A stack of two layers of electrons

Fermions with the Coulomb interaction fill parallel planes, each with density 1/(πr_s²) and a neutralizing background in that plane, with no tunnelling. In Hartree units, we bound the ground-state energy per particle, ε, for d = 0.5, 0.8 and 2.

Layer | Height z | Charge | r_s | Flavours | Principal masses
1 | 0 | −1 | 2 | 2 | 5
2 | d | −1 | 1.5 | 2 | 1, 9

Bounds on ε are rounded outwards (lower ones down, upper ones up). Gaps and the trial's gain come from the printed numbers.

A layer with ν flavours has kinetic energy at least t = 1/(ν m r_s²), and its Fermi sea has the exchange energy −8/(3π√ν r_s), with m the masses' geometric mean and exchange reduced by the ellipse. From above, each layer is independently a sea, a polarized sea or a crystal (a polarized determinant of Gaussians on a triangular lattice). Let x be its share of the particles.

Layer | Share x | t | Exchange | Best state | Kinetic | Potential
1 | 9/25 | 0.0250 | −0.300 | crystal | 0.0866 | −0.4871
2 | 16/25 | 0.0741 | −0.372 | polarized | 0.1481 | −0.5259
So Σxt = 0.0564 and ε ≤ −0.385.

From below (Onsager, Lieb–Narnhofer), smear each charge of layer i, and its background, over a ball of radius Rᵢ, and let zᵢⱼ be the layers' distances. By Newton's theorem that can only lower repulsion. The smeared energy is positive, once the self-energies 3x/(5R) are added. A sheet's potential is −2πn|z|, so unsmearing the backgrounds costs xᵢ⟨|zᵢⱼ + h − h′| − zᵢⱼ⟩/r_s,j² for each ordered pair of layers, h and h′ being heights in their balls. Within a layer that's 18xR/(35r_s²). For hollow shells 3/5 and 18/35 become 1/2 and 2/3.

d = 0.5 | 1 | 2
R | 1.36 | 1.33
R/r_s | 0.68 | 0.89
self-energy | 0.1588 | 0.2887
own background | 0.0629 | 0.1946
The overlap 1–2 (1.36 + 1.33 > 0.5) costs 0.0961. So ε ≥ 0.0564 − 0.4475 − 0.2575 − 0.0961, which certifies −0.745.

d = 0.8 | 1 | 2
R | 1.44 | 1.38
R/r_s | 0.72 | 0.92
self-energy | 0.1500 | 0.2783
own background | 0.0667 | 0.2019
The overlap 1–2 (1.44 + 1.38 > 0.8) costs 0.0584. So ε ≥ 0.0564 − 0.4283 − 0.2686 − 0.0584, which certifies −0.699.

d = 2 | 1 | 2
R | 1.89 | 1.55
R/r_s | 0.95 | 1.0
self-energy | 0.1143 | 0.2477
own background | 0.0875 | 0.2267
The overlap 1–2 (1.89 + 1.55 > 2) costs 0.0064. So ε ≥ 0.0564 − 0.3620 − 0.3142 − 0.0064, which certifies −0.627.

ε ≥ | d = 0.5 | d = 0.8 | d = 2
equal shells | −0.781 (R = 1.07) | −0.734 (R = 1.12) | −0.656 (R = 1.33)
unequal shells | −0.781 | −0.733 | −0.653
unequal balls | −0.745 | −0.699 | −0.627
best gap/0.441, the trial's gain over Σxt | 82% | 71% | 55%